Four particles on a line with contact forces, of masses 1, 3, 3 and 1

In the 1D continuum (ħ = 1), four particles with masses 1, 3, 3 and 1 have
H = p₁²/2 + p₂²/6 + p₃²/6 + p₄²/2 − δ(x₁₂) − 2δ(x₁₃) − δ(x₁₄) − 2δ(x₂₃) − δ(x₂₄) − δ(x₃₄).
E is the bottom of the spectrum at zero total momentum, with no exchange symmetry imposed. Here xᵢⱼ = xᵢ − xⱼ.

Final and intermediate bounds are rounded outwards (lower ones down, upper ones up). Percentage gaps come from the printed bounds.

1. Pairs. If the momentum k is conjugate to a separation x, the lowest level of ak² − gδ(x) is −g²/(4a). A sum of such terms is at least the sum of their minima, and repulsions can be dropped. If each particle splits its kinetic energy equally among its pairs, they get a = 2/9, 2/9, 1/3, 1/9, 2/9, 2/9, and E ≥ −(3/(2/9) + 4/(2/9) + 1/(1/3) + 4/(1/9))/4 = −141/8 ≥ −17.63.

2. Local energy. The kinks of ψ = exp(−(1/4)(3|x₁₂| + 6|x₁₃| + 2|x₁₄| + 12|x₂₃| + 3|x₂₄| + 3|x₃₄|)) cancel every δ. With the particles in a given order, ψ decays along each gap at a rate that sums the coefficients across it. Let Q = Σ (change of rate at a particle)²/(its mass). With rates in units of 1/4, Hψ/ψ = −(1/32)Q. Up to symmetry the orders are
1234: rates 11, 23, 8; Q = 11² + 12²/3 + 15²/3 + 8² = 308
1243: rates 11, 23, 21; Q = 11² + 12²/3 + 2² + 21²/3 = 320
1324: rates 11, 20, 8; Q = 11² + 9²/3 + 12²/3 + 8² = 260
1342: rates 11, 20, 18; Q = 11² + 9²/3 + 2² + 18²/3 = 260
1423: rates 11, 15, 21; Q = 11² + 4² + 6²/3 + 21²/3 = 296
1432: rates 11, 15, 18; Q = 11² + 4² + 3²/3 + 18²/3 = 248
2134: rates 18, 23, 8; Q = 18²/3 + 5² + 15²/3 + 8² = 272
2143: rates 18, 23, 21; Q = 18²/3 + 5² + 2² + 21²/3 = 284
2314: rates 18, 15, 8; Q = 18²/3 + 3²/3 + 7² + 8² = 224
2413: rates 18, 20, 21; Q = 18²/3 + 2² + 1² + 21²/3 = 260
3124: rates 21, 20, 8; Q = 21²/3 + 1² + 12²/3 + 8² = 260
3214: rates 21, 15, 8; Q = 21²/3 + 6²/3 + 7² + 8² = 272
By Barta's inequality the worst order, 1243, gives E ≥ −(1/32)·320 = −10.

3. The same ψ as a trial state. An order's weight is its relative multiplicity (1 unless marked) over the product of its rates:
Σ weights = 1/2024 + 1/5313 + 1/1760 + 1/3960 + 1/3465 + 1/2970 + 1/3312 + 1/8694 + 1/2160 + 1/7560 + 1/3360 + 1/2520 = 163/42504 ≤ 0.0038350,
Σ weights·Q = 308/2024 + 320/5313 + 260/1760 + 260/3960 + 296/3465 + 248/2970 + 272/3312 + 284/8694 + 224/2160 + 260/7560 + 260/3360 + 272/2520 = 1663/1610 ≥ 1.0329,
so E ≤ −(1/32)·1.0329/0.0038350 ≤ −8.41.

Result: −10 ≤ E ≤ −8.41. Relative to the trial state's total binding, 8.41, the gaps are 110% (equal shares) and 18.9% (local energy). Orders equivalent to 1243 hold 4.9% of ψ², and those equivalent to 1324, with the largest weight, hold 14.8%.

The same argument bounds each pair of fragments. Their largest Q add up to one of these values, each shown for one split:
234 and 1: 15²/3 + 15²/3 = 150
134 and 2: 8² + 3²/3 + 5² = 92
124 and 3: 5² + 5² = 50
123 and 4: 9² + 9²/3 + 18²/3 = 216
34 and 12: 3²/3 + 3² + 3² + 3²/3 = 24
24 and 13: 3²/3 + 3² + 6² + 6²/3 = 60
23 and 14: 12²/3 + 12²/3 + 2² + 2² = 104
So the break-up threshold is at least −(1/32)·216 = −6.75, and the cluster is bound by at least 1.66.

Second case. Four particles with masses 3, 3, 1 and 1 have
H = p₁²/6 + p₂²/6 + p₃²/2 + p₄²/2 − 2δ(x₁₂) − δ(x₂₃) − 2δ(x₂₄) − 4δ(x₃₄).

1. Pairs. If each particle splits its kinetic energy equally among its attractive pairs, they get a = 2/9, 11/36, 11/36, 1/2, and E ≥ −(4/(2/9) + 1/(11/36) + 4/(11/36) + 16/(1/2))/4 = −365/22 ≥ −16.60.

2. Local energy. The kinks of ψ = exp(−(1/4)(12|x₁₂| + 3|x₂₃| + 6|x₂₄| + 8|x₃₄|)) cancel every δ. With rates in units of 1/4, Hψ/ψ = −(1/32)Q. Up to symmetry the orders are
1234: rates 12, 9, 14; Q = 12²/3 + 3²/3 + 5² + 14² = 272
1243: rates 12, 9, 11; Q = 12²/3 + 3²/3 + 2² + 11² = 176
1324: rates 12, 23, 14; Q = 12²/3 + 11² + 9²/3 + 14² = 392
1342: rates 12, 23, 21; Q = 12²/3 + 11² + 2² + 21²/3 = 320
1423: rates 12, 26, 11; Q = 12²/3 + 14² + 15²/3 + 11² = 440
1432: rates 12, 26, 21; Q = 12²/3 + 14² + 5² + 21²/3 = 416
2134: rates 21, 9, 14; Q = 21²/3 + 12²/3 + 5² + 14² = 416
2143: rates 21, 9, 11; Q = 21²/3 + 12²/3 + 2² + 11² = 320
2314: rates 21, 26, 14; Q = 21²/3 + 5² + 12²/3 + 14² = 416
2413: rates 21, 23, 11; Q = 21²/3 + 2² + 12²/3 + 11² = 320
3124: rates 11, 23, 14; Q = 11² + 12²/3 + 9²/3 + 14² = 392
3214: rates 11, 26, 14; Q = 11² + 15²/3 + 12²/3 + 14² = 440
By Barta's inequality a worst order, 1423, gives E ≥ −(1/32)·440 = −13.75.

3. The same ψ as a trial state.
Σ weights = 1/1512 + 1/1188 + 1/3864 + 1/5796 + 1/3432 + 1/6552 + 1/2646 + 1/2079 + 1/7644 + 1/5313 + 1/3542 + 1/4004 = 17/4158 ≤ 0.0040886,
Σ weights·Q = 272/1512 + 176/1188 + 392/3864 + 320/5796 + 440/3432 + 416/6552 + 416/2646 + 320/2079 + 416/7644 + 320/5313 + 392/3542 + 440/4004 = 250/189 ≥ 1.3227,
so E ≤ −(1/32)·1.3227/0.0040886 ≤ −10.10.

Result: −13.75 ≤ E ≤ −10.10. Relative to the trial state's total binding, 10.10, the gaps are 64.4% (equal shares) and 36.1% (local energy). Orders equivalent to 1423 hold 7.1% of ψ², and those equivalent to 1243, with the largest weight, hold 20.6%.

The same argument bounds each pair of fragments. Their largest Q add up to one of these values, each shown for one split:
234 and 1: 11² + 3²/3 + 14² = 320
134 and 2: 8² + 8² = 128
124 and 3: 12²/3 + 6² + 18²/3 = 192
123 and 4: 12²/3 + 3² + 15²/3 = 132
34 and 12: 8² + 8² + 12²/3 + 12²/3 = 224
24 and 13: 6²/3 + 6² = 48
23 and 14: 3²/3 + 3² = 12
So the break-up threshold is at least −(1/32)·320 = −10, and the cluster is bound by at least 0.1.

Third case. Four particles with masses 1, 3, 1 and 3 have
H = p₁²/2 + p₂²/6 + p₃²/2 + p₄²/6 − δ(x₁₃) − 3δ(x₁₄) − δ(x₂₄) − δ(x₃₄).

1. Pairs. If each particle splits its kinetic energy equally among its attractive pairs, they get a = 1/2, 11/36, 2/9, 11/36, and E ≥ −(1/(1/2) + 9/(11/36) + 1/(2/9) + 1/(11/36))/4 = −863/88 ≥ −9.807.

2. Local energy. The kinks of ψ = exp(−(1/4)(2|x₁₃| + 9|x₁₄| + 6|x₂₄| + 3|x₃₄|)) cancel every δ. With rates in units of 1/4, Hψ/ψ = −(1/32)Q. Up to symmetry the orders are
1234: rates 11, 17, 18; Q = 11² + 6²/3 + 1² + 18²/3 = 242
1243: rates 11, 17, 5; Q = 11² + 6²/3 + 12²/3 + 5² = 206
1324: rates 11, 12, 18; Q = 11² + 1² + 6²/3 + 18²/3 = 242
1342: rates 11, 12, 6; Q = 11² + 1² + 6²/3 + 6²/3 = 146
1423: rates 11, 11, 5; Q = 11² + 6²/3 + 5² = 158
1432: rates 11, 11, 6; Q = 11² + 5² + 6²/3 = 158
2134: rates 6, 17, 18; Q = 6²/3 + 11² + 1² + 18²/3 = 242
2143: rates 6, 17, 5; Q = 6²/3 + 11² + 12²/3 + 5² = 206
2314: rates 6, 11, 18; Q = 6²/3 + 5² + 7² + 18²/3 = 194
2413: rates 6, 12, 5; Q = 6²/3 + 6²/3 + 7² + 5² = 98
3124: rates 5, 12, 18; Q = 5² + 7² + 6²/3 + 18²/3 = 194
3214: rates 5, 11, 18; Q = 5² + 6²/3 + 7² + 18²/3 = 194
By Barta's inequality a worst order, 1234, gives E ≥ −(1/32)·242 = −121/16 ≥ −7.563.

3. The same ψ as a trial state.
Σ weights = 1/3366 + 1/935 + 1/2376 + 1/792 + 1/605 + 1/726 + 1/1836 + 1/510 + 1/1188 + 1/360 + 1/1080 + 1/990 = 7/495 ≤ 0.014142,
Σ weights·Q = 242/3366 + 206/935 + 242/2376 + 146/792 + 158/605 + 158/726 + 242/1836 + 206/510 + 194/1188 + 98/360 + 194/1080 + 194/990 = 238/99 ≥ 2.4040,
so E ≤ −(1/32)·2.4040/0.014142 ≤ −5.312.

Result: −7.563 ≤ E ≤ −5.312. Relative to the trial state's total binding, 5.312, the gaps are 84.6% (equal shares) and 42.4% (local energy). Orders equivalent to 1234 hold 2.1% of ψ², and those equivalent to 2413, with the largest weight, hold 19.6%.

The same argument bounds each pair of fragments. Their largest Q add up to one of these values, each shown for one split:
234 and 1: 6²/3 + 3² + 9²/3 = 48
134 and 2: 11² + 1² + 12²/3 = 170
124 and 3: 9² + 6²/3 + 15²/3 = 168
123 and 4: 2² + 2² = 8
34 and 12: 3² + 3²/3 = 12
24 and 13: 6²/3 + 6²/3 + 2² + 2² = 32
23 and 14: 9² + 9²/3 = 108
So the break-up threshold is at least −(1/32)·170 ≥ −5.313, which is too low for −5.312 to prove binding.